Temple and Lehmann bounds for the Hellmann pseudopotential in the s wave

In the continuum in three dimensions, H = −½∇² + V(r) in atomic units, with V(r) = −1/r + 0.5e^(−r)/r. Bound the lowest level E with ℓ = 0, using N-term polynomials in r times r e^(−0.7r) or in r² times r e^(−0.15r²) as reduced radial functions. Errors are relative to the binding energy.

Bounds are rounded outwards (lower ones down, upper ones up), and Temple's parameter ρ is rounded down. Errors and the gap come from the printed numbers.

Temple's bound, E ≥ ⟨H⟩ − σ²/(ρ − ⟨H⟩) with σ² = ⟨H²⟩ − ⟨H⟩², follows from (H − E)(H − ρ) ≥ 0. It needs a ρ above ⟨H⟩ and no higher than the rest of this sector's spectrum. Interval arithmetic shows V ≥ −0.0078 − 0.96/r. That Coulomb potential, a constant plus ½[−b/r] with b = 1.92, adds ½[−b²/(2n + 2)²] to that constant for n nodes. It therefore has its second level at −0.0078 + ½[−(1.92/4)²] ≈ −0.1230, so take ρ = −0.123. For reference, node counting gives −0.337407716 < E < −0.337407714. The tables give the N-term Ritz upper bound, that state's variance and Temple bound, and Lehmann's lower bound. Brackets give errors from the middle of the node count's interval.

For u = r e^(−0.7r), Hu/u = −0.3/r − 0.245 + 0.5e^(−r)/r. ⟨1/r⟩ = 0.7 and ⟨e^(−r)/r⟩ = 343/1440 ≈ 0.238194, so ⟨H⟩ ≈ −0.335903. The square is 0.09/r² + 0.147/r + 0.060025 − 0.3e^(−r)/r² − 0.245e^(−r)/r + 0.25e^(−2r)/r², so ⟨H²⟩ ≈ 0.0882000 + 0.1029000 + 0.0600250 − 0.1715000 − 0.0583576 + 0.1008824 ≈ 0.122150 and σ² ≈ 0.009319. Temple subtracts 0.009319/0.2129 ≈ 0.04377.
With u normalized and ru added, the matrices of 1, H and H² are S ≈ [[1, 2.14286], [2.14286, 6.12245]], H ≈ [[−0.335903, −0.725752], [−0.725752, −1.5188]] and G ≈ [[0.12215, 0.192741], [0.192741, 0.815368]]. From the unrounded entries, Ritz's equation is λ² + 0.303786λ − 0.0108114 ≈ 0. Lehmann's bound, the best Temple bound in the span, is the root below ρ of det(G − ρH − λ(H − ρS)), here λ² − 1.97833λ − 0.792777 ≈ 0.
N | Ritz | its σ² | its Temple bound | Lehmann
1 | −0.3359 (0.45%) | 0.00932 | −0.380 (13%) | −0.380 (13%)
2 | −0.3359 (0.45%) | 0.00786 | −0.373 (11%) | −0.3418 (1.3%)
3 | −0.33713 (0.082%) | 0.001726 | −0.3452 (2.3%) | −0.3385 (0.32%)
4 | −0.337374 (0.010%) | 0.000238 | −0.3385 (0.32%) | −0.33754 (0.039%)
6 | −0.33740750 (0.000064%) | 5.98×10⁻⁷ | −0.3374103 (0.00077%) | −0.33740826 (0.00016%)
8 | −0.3374077066 (2.5×10⁻⁶%) | 3.84×10⁻⁷ | −0.3374095 (0.00053%) | −0.33740802 (0.000090%)
At N = 8 (0.1 s), the Ritz state's innermost 1% of probability carries 91% of σ², and its outermost 1% carries under 1%. The node count's ρ = −0.105 would take Lehmann's bound to −0.33740799 (0.000082%).

For u = r e^(−0.15r²), Hu/u = −1/r + 0.45 − 0.045r² + 0.5e^(−r)/r. ⟨1/r⟩ = √30/(5√π) ≈ 0.618039, ⟨r²⟩ = 5 and ⟨e^(−r)/r⟩ ≈ 0.165424, so ⟨H⟩ ≈ −0.310327. The square is 1/r² − 0.9/r + 0.2025 + 0.09r − 0.0405r² + 0.002025r⁴ − e^(−r)/r² + 0.45e^(−r)/r − 0.045r e^(−r) + 0.25e^(−2r)/r², so ⟨H²⟩ ≈ 0.60000 − 0.55623 + 0.20250 + 0.18541 − 0.20250 + 0.08438 − 0.27157 + 0.07444 − 0.01155 + 0.04130 ≈ 0.14618 and σ² ≈ 0.04988. Temple subtracts 0.04988/0.1873 ≈ 0.2663.
Adding r²u gives S ≈ [[1, 5], [5, 41.6667]], H ≈ [[−0.310327, −1.55685], [−1.55685, −6.38475]] and G ≈ [[0.146183, 0.596801], [0.596801, 3.9234]]. From the unrounded entries, Ritz's equation is λ² + 0.224794λ − 0.0265446 ≈ 0. Lehmann's is λ² + 0.0607635λ − 0.268282 ≈ 0.
N | Ritz | its σ² | its Temple bound | Lehmann
1 | −0.310 (8.1%) | 0.0499 | −0.577 (71%) | −0.577 (71%)
2 | −0.310 (8.1%) | 0.0497 | −0.576 (71%) | −0.550 (63%)
3 | −0.3277 (2.9%) | 0.0417 | −0.532 (58%) | −0.470 (39%)
4 | −0.3284 (2.7%) | 0.0422 | −0.534 (58%) | −0.465 (38%)
6 | −0.3325 (1.5%) | 0.0386 | −0.517 (53%) | −0.435 (29%)
8 | −0.3342 (0.95%) | 0.0360 | −0.505 (50%) | −0.419 (24%)
At N = 8 (2.7 s), the Ritz state's innermost 1% of probability carries 81% of σ², and its outermost 1% carries 1%.

With ρ = −0.123, the tables give at best −0.33740802 ≤ E ≤ −0.3374077066, a gap of 0.000093%.